The Neumann gap of a polyomino of 25 squares

· · A B C · · ·
D E F G H I J ·
K L M N O · P Q
R S · T U V W X
· Y · · · · · ·

With ∂ψ/∂n = 0 on the boundary of these 25 unit squares, the continuum −∇² has λ₁ = 0. Bound λ₂. Where does the comparison with a graph lose?

Bounds are rounded outwards (lower ones down, upper ones up). Widths come from the printed bounds.

Let m be the mean of ψ on a square. Over adjacent pairs, Σ(m − m′)² ≤ ∫|∇ψ|², and the variance within the squares is at most ∫|∇ψ|²/π². Adding the variances between and within them gives 1/λ₂ ≤ 1/a + 1/π², where a is the gap of the squares' graph Laplacian.

Dropping AF, CH, DK, EL, FM, HO, JP, OU, QX and RS leaves a tree. Join every pair of squares by its path. By Cauchy–Schwarz, 25/a is at most the largest total length of the paths through one link.

link | smaller side | sizes | each side's summed distances to it | total length
GN | ABCDEFGHIJ | 10, 15 | 17, 44 | 10×15 + 15×17 + 10×44 = 845
NT | PQTUVWX | 7, 18 | 19, 45 | 7×18 + 18×19 + 7×45 = 783
TU | PQUVWX | 6, 19 | 13, 63 | 6×19 + 19×13 + 6×63 = 739
UV | PQVWX | 5, 20 | 8, 82 | 5×20 + 20×8 + 5×82 = 670
MN | KLMRSY | 6, 19 | 11, 54 | 6×19 + 19×11 + 6×54 = 647
LM | KLRSY | 5, 20 | 6, 73 | 5×20 + 20×6 + 5×73 = 585
VW | PQWX | 4, 21 | 4, 102 | 4×21 + 21×4 + 4×102 = 576
FG | DEF | 3, 22 | 3, 70 | 3×22 + 22×3 + 3×70 = 342
GH | HIJ | 3, 22 | 3, 70 | 3×22 + 22×3 + 3×70 = 342
BG | ABC | 3, 22 | 2, 71 | 3×22 + 22×2 + 3×71 = 323
PW | PQ | 2, 23 | 1, 124 | 2×23 + 23×1 + 2×124 = 317
KL | KR | 2, 23 | 1, 96 | 2×23 + 23×1 + 2×96 = 261
LS | SY | 2, 23 | 1, 96 | 2×23 + 23×1 + 2×96 = 261
EF | DE | 2, 23 | 1, 92 | 2×23 + 23×1 + 2×92 = 253
HI | IJ | 2, 23 | 1, 92 | 2×23 + 23×1 + 2×92 = 253
PQ | Q | 1, 24 | 0, 147 | 24 + 147 = 171
WX | X | 1, 24 | 0, 126 | 24 + 126 = 150
KR | R | 1, 24 | 0, 119 | 24 + 119 = 143
SY | Y | 1, 24 | 0, 119 | 24 + 119 = 143
DE | D | 1, 24 | 0, 115 | 24 + 115 = 139
IJ | J | 1, 24 | 0, 115 | 24 + 115 = 139
AB | A | 1, 24 | 0, 94 | 24 + 94 = 118
BC | C | 1, 24 | 0, 94 | 24 + 94 = 118
NO | O | 1, 24 | 0, 70 | 24 + 70 = 94

So a ≥ 5/169 and λ₂ ≥ 0.0294. The full Laplacian has the diagonal (2, 3, 2, 2, 3, 4, 4, 4, 2, 2, 3, 4, 3, 4, 3, 3, 2, 2, 3, 2, 3, 2, 3, 2, 1). With 0.109 taken off it, the pivots are 1.89, 2.36, 1.47, 1.89, 2.36, 2.79, 2.75, 2.53, 1.50, 1.22, 2.22, 2.66, 1.80, 2.43, 1.47, 1.99, 1.39, 1.18, 0.558, 0.561, −4.90, 2.09, 2.14, 0.510, 0.0052. Only U's is negative, so a > 0.109 and λ₂ ≥ 0.107. From above, try a bilinear ψ with these corner values:

  ·   ·   5   4  −1  −3   ·   ·   ·
 18  16   9   4  −1  −7 −15 −18   ·
 19  17  12   4  −3  −8 −17 −21 −23
 21  20  15   2  −5 −10 −19 −22 −23
 22  22  23  −3  −5 −12 −18 −23 −24
  ·  24  24   ·   ·   ·   ·   ·   ·

Summed from A to Y, ∫|∇ψ|² = (94 + 150 + 136 + 30 + 244 + 276 + 226 + 196 + 448 + 112 + 52 + 204 + 688 + 318 + 174 + 88 + 16 + 16 + 210 + 184 + 226 + 348 + 100 + 12 + 16)/6 = 2282/3, ∫ψ² = (1132 + 156 + 388 + 11040 + 6682 + 2028 + 148 + 910 + 5194 + 11398 + 13366 + 9318 + 2788 + 168 + 1608 + 14086 + 17830 + 16264 + 14496 + 358 + 2416 + 8004 + 15178 + 19050 + 19468)/36 = 96737/18 and ∫ψ = −1. Without its mean, ψ gives λ₂ ≤ 0.142. On triangles of diameter h, Crouzeix–Raviart elements with Liu's correction, and conforming linear ones, give these lower and upper bounds:

h | edges | lower | upper | width/upper | time
1 | 166 | 0.117 | 0.142 | 18% | 9 ms
1/2 | 632 | 0.1241 | 0.1338 | 7.2% | 20 ms
1/4 | 2464 | 0.1268 | 0.1307 | 3.0% | 40 ms
1/8 | 9728 | 0.1279 | 0.1295 | 1.2% | 0.3 s (also bounding λ₃ to λ₆)

Test each step on an accurate normalized trial state, of energy 0.1287 (uncertified). Its Σ(m − m′)² is 0.111, which is 86% of that energy. Its means carry 99.0% of the norm, and their Rayleigh quotient on the graph is 0.112, against a ≈ 0.110. The largest jumps in m are 0.11 at MN, 0.10 at LM, 0.099 at HI and 0.095 at UV.